Sturmian bounds for H₆⁵⁺ as a pentagonal pyramid

Nuclei 1–5 (charge 1) are at height z = 0, 2.55 from the z axis, at azimuths 0°, 72°, …, 288°; nucleus 6 (charge 1) is at (0,0,1.8). They are held fixed. An electron in ℝ³, at distances r₁, …, r₆ from them, has H = −½Δ − 1/r₁ − … − 1/r₆ in atomic units. We enclose its ground energy E.

Bounds are rounded outwards (lower ones down, upper ones up), and the ratios Mv/v up for E's lower bound and down for its upper one. Gaps and percentages of −E come from the printed bounds.

The point group C₅v makes the sites within {1–5} equivalent. The table gives the distances Rᵢⱼ, the potential of the other charges Zⱼ, and ⟨H⟩ (rounded up) in each nucleus's own 1s orbital. Distances, overlaps and matrices are shown rounded, but used unrounded.
site | to 1 | to 2 | to 3 | to 4 | to 5 | to 6 | Σ Zⱼ/Rᵢⱼ | 1s energy
1 | 0 | 2.998 | 4.85 | 4.85 | 2.998 | 3.12 | 1.40 | −1.89
6 | 3.12 | 3.12 | 3.12 | 3.12 | 3.12 | 0 | 1.60 | −2.08
Site 6 gives E ≤ −2.08, and merging all 6 units of charge gives E ≥ −18.

In the inner product of −½Δ + k²/2, k/rᵢ = Σₙ Pᵢₙ/n, where Pᵢₙ projects on the n² Sturmians of shell n about site i (hydrogen orbitals, all with exponent k). So H ≥ −k²/2 exactly when K = Σ ZᵢPᵢₙ/n is at most k (Birman–Schwinger). Past shell N, replacing 1/n by 1/(N+1) raises K and gives a lower bound on E, while replacing it by 0 gives an upper bound. As Σₙ Pᵢₙ = 1, either leaves a finite matrix.

For N = 1, K ≤ 3 + ½Σ ZᵢPᵢ₁, and that sum's nonzero eigenvalues are those of Mᵢⱼ = S(Rᵢⱼ)Zⱼ, with the overlap S(R) = (1+kR)e^(−kR). For a positive v, the top one lies between the least and greatest (Mv)ᵢ/vᵢ (Collatz–Wielandt). At k = 3.55, S(2.998) = 0.00028 and the rest are under 0.0005. With v = 1 the greatest ratio is 1.001. So K ≤ 3 + 1.001/2 ≤ 3.55, and E ≥ −6.30125.
For the upper bound, K ≥ Σ ZᵢPᵢ₁. At k = 1.3, S(2.998) = 0.099, S(3.12) = 0.087 and S(4.85) = 0.013. Here are M, with its columns summed over equivalent sites, and a v:
M | 1–5 | 6 | v | Mv/v
1 | 1.226 | 0.087 | 1 | 1.312
6 | 0.437 | 1 | 1 | 1.437
So K reaches 1.312 ≥ 1.3, and E ≤ −0.845.

More shells, with k tuned, give these bounds in interval arithmetic. Only functions invariant under C₅v are needed, as the ground state is positive.
N | functions | tail 6/(N+1) | lower | upper | gap/(−E) | time
1 | 2 | 3 | −6.13 | −0.87 | 233% | 20 ms
2 | 7 | 2 | −3.58 | −1.25 | 103% | 20 ms
3 | 16 | 3/2 | −2.64 | −1.68 | 43% | 20 ms
4 | 30 | 6/5 | −2.37 | −2.01 | 16% | 20 ms
6 | 78 | 6/7 | −2.280 | −2.226 | 2.4% | 30 ms
8 | 162 | 2/3 | −2.267 | −2.243 | 1.1% | 50 ms
12 | 473 | 6/13 | −2.2604 | −2.2539 | 0.29% | 0.2 s
16 | 1040 | 6/17 | −2.2591 | −2.2560 | 0.14% | 1.2 s
20 | 1940 | 2/7 | −2.2585 | −2.2568 | 0.075% | 6.0 s
From N = 12 to 20 the gap falls like N^−2.6. The upper bound passes site 6's −2.08 by N = 6. An uncertified Ritz calculation in 294 Gaussians gives −2.2578.

A cut only misprices the weight beyond it. Here, uncertified, are the N = 20 trial state's weights ⟨Pᵢₙ⟩ in percent, the Gaussians' ⟨1/rᵢ⟩ = −∂E/∂Zᵢ, and the same derivative of the N = 2 lower bound.
site | n=1 | 2 | 3 | 4 | 5 | 6 | n>6 | ⟨1/rᵢ⟩ | at N=2
1 | 5.6 | 10.8 | 21.9 | 29.5 | 20.0 | 6.0 | 6.2 | 0.393 | 1.14
6 | 29.7 | 28.6 | 23.0 | 12.4 | 3.4 | 0.7 | 2.2 | 0.701 | 1.31
So ⟨−½Δ⟩ ≈ −2.258 + 5×0.393 + 0.701 ≈ 0.41. Cutting only some sites from 12 shells to 2 drops the lower bound from −2.261 to −3.557 for {1–5} (57% of −E) and −2.299 for {6} (1.7%).

Taking one nucleus away, with the others fixed, releases its repulsion less the rise in E:
removed | N | new E | repulsion lost | net energy released
1 | 10 | [−1.939, −1.928] | [1.3998, 1.3999] | [1.069, 1.083]
6 | 16 | [−1.7787, −1.7750] | [1.6018, 1.6019] | [1.1183, 1.1238]
Losing nucleus 6 provably releases most among these.